The ground-state spin of spins 1/2 on a polyhedron of 12 triangles and 6 quadrilaterals

All 14 sites have spin s = 1/2. H = Σ J Sᵢ·Sⱼ over 30 bonds:
J = 1 on the path 1–2–…–13, 1–4, 1–6, 2–4, 2–6, 2–7, 2–13, 3–12, 4–11, 4–12, 5–10, 6–8, 6–9, 8–10, 8–13, 8–14, 10–12, 10–14, 12–14
Without diagonalizing, which total spin from 0 to 7 has the least energy E(S)? M is the total Sᶻ.

Bounds are rounded outwards (lower ones down, upper ones up). Differences and the percentage come from the printed bounds.

Lieb–Mattis fails on the loop 1–2–4–1, with its 3 antiferromagnetic bonds. A best collinear state turns 2, 4, 6, 8, 10, 12 down and frustrates 2–4, 2–6, 4–12, 6–8, 8–10, 10–12, for an energy −7.5 + 2×1.5 = −4.5 and |M| = 1. Others tie with it at |M| = 0.

S(A) sums the spins on the sites A, and a ⊗ b → c gives the sizes of two spins and of their sum. In a coupled state Sᵢ acts as gᵢS(A) (projection theorem), with g = 1 at first. Joining A to B adds the energy K times the product S(A)·S(B), where K = Σ J gᵢgⱼ over the bonds between them:
  Align S(1,5,11) to 3/2: g = 1/3.
  Align S(3,7,13) to 3/2: g = 1/3.
  Align S(6,10) to 1: g = 1/2.
  Align S(8,12) to 1: g = 1/2.
  S(1,5,11) with S₄, 3/2 ⊗ 1/2 → 1: product (2 − 3.75 − 0.75)/2 = −1.25, K = 3×1×(1/3) = 1, energy −1.25; g scales by (3.75 − 1.25)/2 = 5/4 and −1/4.
  S(1,4,5,11) with S₉, 1 ⊗ 1/2 → 3/2: product (3.75 − 2 − 0.75)/2 = 0.5, K = 0, energy 0; g scales by (2 + 0.5)/3.75 = 2/3 and 1/3.
  S₂ with S(3,7,13), 1/2 ⊗ 3/2 → 1: product (2 − 0.75 − 3.75)/2 = −1.25, K = 3×1×(1/3) = 1, energy −1.25; g scales by (0.75 − 1.25)/2 = −1/4 and 5/4.
  S(1,4,5,9,11) with S(6,10), 3/2 ⊗ 1 → 1/2: product (0.75 − 3.75 − 2)/2 = −2.5, K = 4×1×(5/18)×(1/2) + 2×1×(1/3)×(1/2) = 8/9, energy −20/9; g scales by (3.75 − 2.5)/0.75 = 5/3 and −2/3.
  S(2,3,7,13) with S₁₄, 1 ⊗ 1/2 → 3/2: product (3.75 − 2 − 0.75)/2 = 0.5, K = 0, energy 0; g scales by (2 + 0.5)/3.75 = 2/3 and 1/3.
  S(2,3,7,13,14) with S(8,12), 3/2 ⊗ 1 → 1/2: product (0.75 − 3.75 − 2)/2 = −2.5, K = 4×1×(5/18)×(1/2) + 2×1×(1/3)×(1/2) = 8/9, energy −20/9; g scales by (3.75 − 2.5)/0.75 = 5/3 and −2/3.
  S(1,4,5,6,9,10,11) with S(2,3,7,8,12,13,14), 1/2 ⊗ 1/2 → 1: product (2 − 0.75 − 0.75)/2 = 0.25, K = 2×1×(−5/18)×(25/54) + 1×(−5/18)×(−5/18) + 2×1×(−1/3)×(−5/18) + 2×1×(−1/3)×(25/54) + 3×1×(−1/3)×(−1/3) + 2×1×(−1/3)×(5/9) = −331/972, energy −331/3888.
So min E ≤ −2×1.25 − 2×20/9 − 331/3888 < −7.0295, with S = 1. A matrix-product state certifies E(1) ≤ −7.6176. Any sector with a lower bound above that is out.

Split H − (33/8)M into solvable pieces and their symmetry images, whose minima add up to a lower bound. M′ is a piece's own M:
  (1/8) S₂·S(1,13) − (3/16)M′ is least at 1/2 ⊗ 1 → 1/2: (1/8)×(−1) − (3/16)×(1/2) = −7/32; likewise S₄·S(3,5), S₆·S(5,7), S₈·S(9,13), S₁₀·S(5,14) and S₁₂·S(11,13)
  (3/32) S₂·S(3,13) − (9/64)M′ is least at 1/2 ⊗ 1 → 1/2: (3/32)×(−1) − (9/64)×(1/2) = −21/128 [12 images]
  (3/16) S₂·S(1,3,7) − (3/8)M′ is least at 1/2 ⊗ 3/2 → 1: (3/16)×(−5/4) − (3/8)×1 = −39/64 [6 images]
  (3/8) S₂·S(3,7,13) − (3/4)M′ is least at 1/2 ⊗ 3/2 → 1: (3/8)×(−5/4) − (3/4)×1 = −39/32 [6 images]
  (11/64) S(1,2,4)² − (33/64)M′ is least at spin 1/2: (11/64)×(3/4) − (33/64)×(1/2) = −33/256 [12 images]
  (5/32) S(2,5)·S(4,6) − (5/32)M′ is least at 1 ⊗ 1 → 0: (5/32)×(−2) − (5/32)×0 = −5/16 [6 images]
Bonds in several pieces get their full J: 2×11/32 + 3/16 + 1/8 = 1 on 1–2; 3/8 + 11/32 + 3/16 + 3/32 = 1 on 1–4; 2×11/32 + 2×5/32 = 1 on 2–4; 3/8 + 2×5/32 + 1/8 + 2×3/32 = 1 on 2–13 (and bonds equivalent by symmetry). The pieces' fields total 2×3/4 + 2×33/64 + 3×3/8 + 3/16 + 2×9/64 = 33/8 on 1, 3, 7, 9, 11, 14; 3/4 + 4×33/64 + 3/8 + 3/16 + 3×5/32 + 2×9/64 = 33/8 on 2, 4, 6, 8, 10, 12; 3×3/4 + 3×3/16 + 3×5/32 + 6×9/64 = 33/8 on 5, 13. Subtract the squares' s(s+1) terms, 297/64. The sum is −6×7/32 − 12×21/128 − 6×39/64 − 6×39/32 − 12×33/256 − 6×5/16 − 297/64 = −357/16, so at M = S, E(S) ≥ −357/16 + (33/8)S. That reaches −7.6176 at S ≈ 3.56, and excludes S ≥ 4.

A moment bound minimizes ⟨H⟩ requiring only ⟨O†O⟩ ≥ 0 for spin polynomials O of a given degree (at degree 3, scalars and vectors on connected sites), and that S² acts as S(S+1) in the moments used. Optimality adds two facts about a sector's lowest state: ⟨[H, Sᵢ·Sⱼ×Sₖ]⟩ = 0, and ⟨[O, [H, O]]⟩ ≥ 0 for O = Σ c Sᵢ·Sⱼ. Certified bounds on E(S) (costs are for S = 1), with a dash where one wasn't run:
S | multiplets | degree 1 (15 moments, <0.1 s) ≥ | degree 2 (317, 0.3 s) ≥ | + optimality (317, 0.7 s) ≥ | + degree 3 (2157, 11 s) ≥ | trial ≤
0 | 429 | −13.5001 | −7.3162 | −7.2644 | −7.1726 | −7.1517
1 | 1001 | −14.0690 | −7.7890 | −7.7373 | −7.6454 | −7.6176
2 | 1001 | −14.6059 | −7.3616 | −7.2900 | −7.1290 | −7.0794
3 | 637 | −14.3122 | −6.0276 | – | – | –
The spins not listed are already excluded.

Degree 1 removes none; degree 2 removes S = 0, 2 and 3. E(1) is enclosed to 0.0278 (0.36% of 7.6176). So the ground state has S = 1. The lowest level of another spin lies between −7.1726 + 7.6176 = 0.445 and −7.1517 + 7.6454 = 0.4937 higher. In H − hM, no higher spin crosses before h = −7.129 + 7.6176 = 0.4886.

Uncertified mean ⟨Sᶻᵢ⟩ at M = S = 1 in the last relaxation (trial state in brackets): 0.28 (0.28) on {1,3,7,9,11,14}, −0.18 (−0.18) on {2,4,6,8,10,12}, 0.19 (0.19) on {5,13}. Over all sites they add up to M, apart from rounding.